38 electrons in a three-dimensional parabolic dot

N = 38 electrons have H = Σ½(pᵢ² + rᵢ²) + ΣV(rᵢⱼ) on ℝ³, in oscillator units, with V = 2/r for each of 703 pair distances r. This is Hooke's atom with ω = 1/4 in atomic units. E is the ground-state energy.

Bounds are rounded outwards (lower ones down, upper ones up), and the constants in the tangent bound in the safe direction. Gaps come from the printed numbers.

Filling shells gives 2 × 1.5 + 6 × 2.5 + 12 × 3.5 + 18 × 4.5 = 141 for V = 0, of which 139.5 is internal. Keeping fractions x of the internal kinetic energy and y of the trap leaves 139.5√(xy).

Tangent: convexity in r² gives 1/r ≥ 3/(2 × 4.45) − r²/(2 × 4.45³). Over 703 pairs that uses 38 × 2/4.45³ ≤ 0.8624493 of the trap, so E ≥ 1.5 + 139.5√0.1375507 + 2109/4.45, at least 527.17.

Pairs: give them 0.4 of the kinetic energy and 0.92 of the trap, as 0.8p²/38 + 0.92r²/76 + 2/r each. Its levels are certified to be at least 0.7167 if even and 0.7189 if odd, and the Young diagram [2¹⁹] allows the most even pairs, (703 − 323)/2 = 190. So E ≥ 1.5 + 139.5√(0.6 × 0.08) + 190 × 0.7167 + 513 × 0.7189 ≥ 537.03. Giving them everything, as Hall and Post do, yields 534.92.

Onsager: centre a countercharge 38 on the centre of mass, ρ = 0, filling a ball of radius 4.4. Its potential is at least 57(1 − ρ²/58.08)/4.4, and its self-energy is 866.4/4.4. Spreading each electron in a ball of radius 4.4/∛38 costs at most 0.9∛38/4.4. As field energy is positive, ΣV + 0.89219 × ½Σρᵢ² ≥ 2 × (295.364 − 26.132) up to rounding, so E ≥ 1.5 + 139.5√0.10781 + 538.464, at least 585.76.

From above, average the C(20, 18) determinants of least quanta at internal frequency Ω. By relative quanta q, with 1/r in units of √(Ω/2π):
q | pairs | ⟨1/r⟩ | product
0 | 15499/304 | 2 | 101.967
1 | 18099/76 | 4/3 | 317.526
2 | 6477/76 | 7/6 | 99.428
3 | 3960/19 | 1 | 208.421
4 | 13995/304 | 11/12 | 42.200
5 | 5103/76 | 5/6 | 55.954
6 | 1071/152 | 25/32 | 5.505
The sum is 831.001, so the energy is 1.5 + 69.75(Ω + 1/Ω) + 663.043√Ω, and Ω = 0.33 gives E ≤ 616.78.

Relative to the shift 616.78 − 141, the gaps are 19% for the tangent, 17% for pairs and 6.5% for Onsager, so 585.76 ≤ E ≤ 616.78.

For other N:
N | free | tangent point | tangent bound | radius | Onsager | Ω | upper
19 | 56.5 | 3.65 | 167.75 | 3.6 | 180.34 | 0.41 | 193.89
37 | 136.5 | 4.45 | 504.53 | 4.4 | 560.02 | 0.33 | 590.14
39 | 145.5 | 4.5 | 550.15 | 4.45 | 612.04 | 0.32 | 643.89
76 | 354 | 5.5 | 1659.65 | 5.5 | 1890.08 | 0.26 | 1960.87